3-state Potts model on the rock-salt lattice, with J₁, J₂, J₂′, J₃ and J₄

The infinite rock-salt lattice consists of the integer points (x, y, z), of type A where x + y + z is even and B where it is odd, with metric R² = x² + y² + z². Each site has one of 3 colours s, and H = Σ J δ(sᵢ, sⱼ), counting each pair once, with couplings labelled by symmetry class.

class | R² | example | pairs per site
1 | 1 | (0,0,0) to (1,0,0), A–B | 3
2 | 2 | (0,0,0) to (1,1,0), A–A | 3
2′ | 2 | (1,0,0) to (0,1,0), B–B | 3
3 | 3 | (0,0,0) to (1,1,1), A–B | 4
4 | 4 | (0,0,0) to (2,0,0), A–A | 3/2

Bound the ground-state energy per site, E₀, for (J₁, J₂, J₂′, J₃, J₄) = (3, 1, 1, 1, 2), (5, 4, 4, 5, −2) and (3, 2, 2, 1, 2).

With spatial averages P = ⟨δ(sᵢ, sⱼ)⟩, the energy per site is E = 3J₁P₁ + 3J₂P₂ + 3J₂′P₂′ + 4J₃P₃ + (3/2)J₄P₄. An inequality that holds in every state of a small cluster can be averaged over all the cluster's symmetry images. That makes it a linear constraint on these moments in any configuration, periodic or not. Below, a, b, c, … are the values on a cluster's sites, in order, and brackets give the classes of their pairs. Each step adds a constraint that the last optimum violates, and minimizes E again. The steps were picked from a wider search, with the final certificate known.

For (3, 1, 1, 1, 2), E = 9P₁ + 3P₂ + 3P₂′ + 4P₃ + 3P₄. Term by term, E ≥ 0 at the moments (P₁, P₂, P₂′, P₃, P₄) = (0, 0, 0, 0, 0).
On the square a (0,0,0), b (1,0,0), c (0,1,0), d (1,1,0) [ab, ac, bd, cd in class 1; ad in 2; bc in 2′], unit weights give ⟨Σ N²⟩ = 4 + 8P₁ + 2P₂ + 2P₂′ ≥ 4+1+1, or L₁ = −1 + 4P₁ + P₂ + P₂′ ≥ 0. Here N is the total weight of the sites of one colour, and 3 integers with a given sum have the least Σ N² when as equal as possible. It was −1 at the last optimum; now linear programming gives E ≥ 9/4 at (1/4, 0, 0, 0, 0).
On the 4-site cluster a (0,0,0), b (1,0,0), c (2,0,0), d (1,1,1) [ab, bc in 1; bd in 2′; ad, cd in 3; ac in 4], unit weights give ⟨Σ N²⟩ = 4 + 4P₁ + 2P₂′ + 4P₃ + 2P₄ ≥ 4+1+1, or L₂ = −1 + 2P₁ + P₂′ + 2P₃ + P₄ ≥ 0. It was −1/2; now E ≥ 3 at (0, 0, 1, 0, 0).
On a (0,0,0), b (1,0,0), c (2,0,0), d (1,1,0) [ab, bc, bd in 1; ad, cd in 2; ac in 4], unit weights give ⟨Σ N²⟩ = 4 + 6P₁ + 4P₂ + 2P₄ ≥ 4+1+1, or L₃ = −1 + 3P₁ + 2P₂ + P₄ ≥ 0. It was −1; now E ≥ 7/2 at (1/4, 0, 0, 1/8, 1/4).
On the square a (1,−1,0), b (0,0,0), c (2,0,0), d (1,1,0) [ab, ac, bd, cd in 2; ad, bc in 4], unit weights give ⟨Σ N²⟩ = 4 + 8P₂ + 4P₄ ≥ 4+1+1, or L₄ = −1 + 4P₂ + 2P₄ ≥ 0. It was −1/2; now E ≥ 11/3 at (1/6, 1/18, 5/18, 0, 7/18).
On a (1,−1,0), b (0,0,0), c (1,0,0), d (1,1,0), e (0,0,1) [ac, bc, be, cd in 1; ab, bd in 2; ce in 2′; ae, de in 3; ad in 4], unit weights give ⟨Σ N²⟩ = 5 + 8P₁ + 4P₂ + 2P₂′ + 4P₃ + 2P₄ ≥ 4+4+1, or L₅ = −2 + 4P₁ + 2P₂ + P₂′ + 2P₃ + P₄ ≥ 0. It was −5/9; now E ≥ 23/6 at (1/6, 1/3, 0, 1/3, 0).
On a (0,0,0), b (1,0,0), c (0,1,0), d (1,1,0), e (0,0,1) [ab, ac, ae, bd, cd in 1; ad in 2; bc, be, ce in 2′; de in 3], unit weights give ⟨Σ N²⟩ = 5 + 10P₁ + 2P₂ + 6P₂′ + 2P₃ ≥ 4+4+1, or L₆ = −2 + 5P₁ + P₂ + 3P₂′ + P₃ ≥ 0. It was −1/2; now E ≥ 71/18 at (1/18, 4/9, 1/3, 5/18, 0).
On a (0,0,0), b (1,0,0), c (0,1,0), d (1,1,0), e (0,0,1), f (1,0,1), g (1,1,1) [ab, ac, ae, bd, bf, cd, dg, ef, fg in 1; ad, af, df in 2; bc, be, bg, ce, cg, eg in 2′; ag, cf, de in 3], unit weights give ⟨Σ N²⟩ = 7 + 18P₁ + 6P₂ + 12P₂′ + 6P₃ ≥ 9+4+4, or L₇ = −5 + 9P₁ + 3P₂ + 6P₂′ + 3P₃ ≥ 0. It was −1/3; now E ≥ 167/42 at (1/42, 10/21, 3/7, 11/42, 0).
On the cube a (0,0,0), b (1,0,0), c (0,1,0), d (1,1,0), e (0,0,1), f (1,0,1), g (0,1,1), k (1,1,1) [ab, ac, ae, bd, bf, cd, cg, dk, ef, eg, fk, gk in 1; ad, af, ag, df, dg, fg in 2; bc, be, bk, ce, ck, ek in 2′; ak, bg, cf, de in 3], unit weights give ⟨Σ N²⟩ = 8 + 24P₁ + 12P₂ + 12P₂′ + 8P₃ ≥ 9+9+4, or L₈ = −7 + 12P₁ + 6P₂ + 6P₂′ + 4P₃ ≥ 0. It was −5/21; now E ≥ 4 at (0, 1/2, 1/2, 1/4, 0).
The certificate is E − 4 = (3/2)L₂ + (3/4)L₃ + (1/4)L₈ + (3/4)P₁ + (3/4)P₄, in which no term is negative. From above, a search of periodic cells suggests colour 1 where x + y − z ≡ 0 mod 3; colour 2 for 1; otherwise colour 3 (6-site cell). Per cell 0 of 18, 9 of 18, 9 of 18, 6 of 24 and 0 of 9 pairs are alike, which matches the optimum, so E₀ = 4.
Relative to the ordering energy (a uniformly random configuration’s energy minus this one’s), 22/3 − 4 = 10/3, the gap went 120%, 53%, 30%, 15%, 10%, 5.0%, 1.7%, 0.71%, 0, and dropping one constraint reopens it to 10% (L₂) or 0.71% (L₈). Dropping just L₃ costs nothing. For general couplings the multipliers are (6J₃ − 3J₂′)/2 on L₂, (6J₂ − 9J₂′ + 6J₃)/4 on L₃, (3J₂′ − 2J₃)/4 on L₈, (12J₁ − 18J₂ + 3J₂′ − 18J₃)/4 on P₁ and (15J₂′ + 6J₄ − 6J₂ − 18J₃)/4 on P₄. Varying J₂ alone, the proof holds for 1/2 ≤ J₂ ≤ 7/6.

For (5, 4, 4, 5, −2), E = 15P₁ + 12P₂ + 12P₂′ + 20P₃ − 3P₄. With L₁ to L₈, E ≥ 23/4 at (7/12, 0, 0, 0, 1).
On the regular tetrahedron a (1,0,0), b (0,1,0), c (0,0,1), d (1,1,1) [all pairs in class 2′], unit weights give ⟨Σ N²⟩ = 4 + 12P₂′ ≥ 4+1+1, or L₉ = −1 + 6P₂′ ≥ 0. It was −1; now E ≥ 13/2 at (1/2, 0, 1/6, 0, 1).
On the regular tetrahedron a (0,0,0), b (1,1,0), c (1,0,1), d (0,1,1) [all pairs in class 2], unit weights give ⟨Σ N²⟩ = 4 + 12P₂ ≥ 4+1+1, or L₁₀ = −1 + 6P₂ ≥ 0. It was −1; now E ≥ 29/4 at (5/12, 1/6, 1/6, 0, 1).
The certificate is E − 29/4 = (5/4)L₈ + (3/4)L₉ + (3/4)L₁₀ + 15P₃ + 3(1 − P₄). Take colour 1 at (0,0,0), (0,0,1); colour 2 at (0,1,0), (1,1,0), (0,1,1); otherwise colour 3, with periods (2,0,0), (0,2,0), (0,0,2) (8-site cell). Per cell 10 of 24, 4 of 24, 4 of 24, 0 of 32 and 12 of 12 pairs are alike, which matches the optimum, so E₀ = 29/4.
Relative to the ordering energy, 56/3 − 29/4 = 137/12, the gap went 13%, 6.6%, 0, and dropping one constraint reopens it to 3.6% (L₈), 6.6% (L₉) or 6.6% (L₁₀). In this structure (1,0,0) and its periodic copies can each change at no cost, and no two share a term, so the residual entropy is at least (1/8) ln 2 per site.

For (3, 2, 2, 1, 2), E = 9P₁ + 6P₂ + 6P₂′ + 4P₃ + 3P₄. With L₁ to L₁₀, E ≥ 95/16 at (17/48, 1/4, 1/6, 1/16, 0).
On a (0,0,−1), b (1,0,−1), c (0,−1,0), d (1,−1,0), e (−1,0,0), f (0,0,0), g (1,0,0), k (0,1,0), l (1,1,0), m (0,0,1), o (1,0,1), with [ab] for δ(a, b), add these lines, whose means follow the arrows:
  4([bg] + [dg] + [gl] + [go]) + 2([ab] + [cd] + [fg] + [kl] + [mo]) + [af] + [cf] + [fk] + [fm] − [ef] → 29P₁
  4([bd] + [bl] + [do] + [lo]) + 2([bf] + [df] + [fl] + [fo]) → 24P₂
  2([ag] + [cg] + [gk] + [gm]) + [ac] + [ak] + [cm] + [km] − ([ae] + [ce] + [ek] + [em]) → 8P₂′
  2([ad] + [al] + [bc] + [bk] + [co] + [dm] + [ko] + [lm]) → 16P₃
  4([bo] + [dl]) → 8P₄
  [am] + [ck] − 2[eg] → 0, in a further class 4′, with R² = 4
  2([ao] + [bm] + [cl] + [dk]) − 2([be] + [de] + [el] + [eo]) → 0, in a further class 5, with R² = 5
Over 3¹¹ states the least sum is 20, so L₁₁ = −20 + 29P₁ + 24P₂ + 8P₂′ + 16P₃ + 8P₄ ≥ 0. It was −67/48; now E ≥ 117/19 at (16/57, 1/4, 1/6, 43/152, 0).
The certificate is E − 117/19 = (7/19)L₈ + (8/19)L₉ + (3/19)L₁₁ + (33/19)P₄. Take colour 1 at (0,0,0), (1,0,0), (1,0,2), (1,1,2), (1,0,3); colour 2 at (0,0,1), (1,0,1), (0,1,1), (0,0,2), (0,0,3); otherwise colour 3, with periods (2,2,0), (2,0,2), (0,2,2) (16-site cell). Per cell 20 of 48, 14 of 48, 8 of 48, 0 of 64 and 0 of 24 pairs are alike, and the moments are (5/12, 7/24, 1/6, 0, 0), so 117/19 ≤ E₀ ≤ 13/2. The gap, (7/19)·(3/4) + (3/19)·(5/12) = 13/38, comes from L₈ = 3/4 and L₁₁ = 5/12. The search did not close it.
Relative to the ordering energy, 28/3 − 13/2 = 17/6, the gap went 20%, 12%, and dropping one constraint widens it to 14% (L₈), 25% (L₉) or 20% (L₁₁). The simpler choice of colour 1 where x + y − z ≡ 0 mod 3; colour 2 for 1; otherwise colour 3 (6-site cell) has moments (0, 1/2, 1/2, 1/4, 0), so the certificate's nonzero term is L₉ = 2, and it lies (8/19)·2 = 16/19 above the lower bound.

The searches whose results were kept took 0.9 s.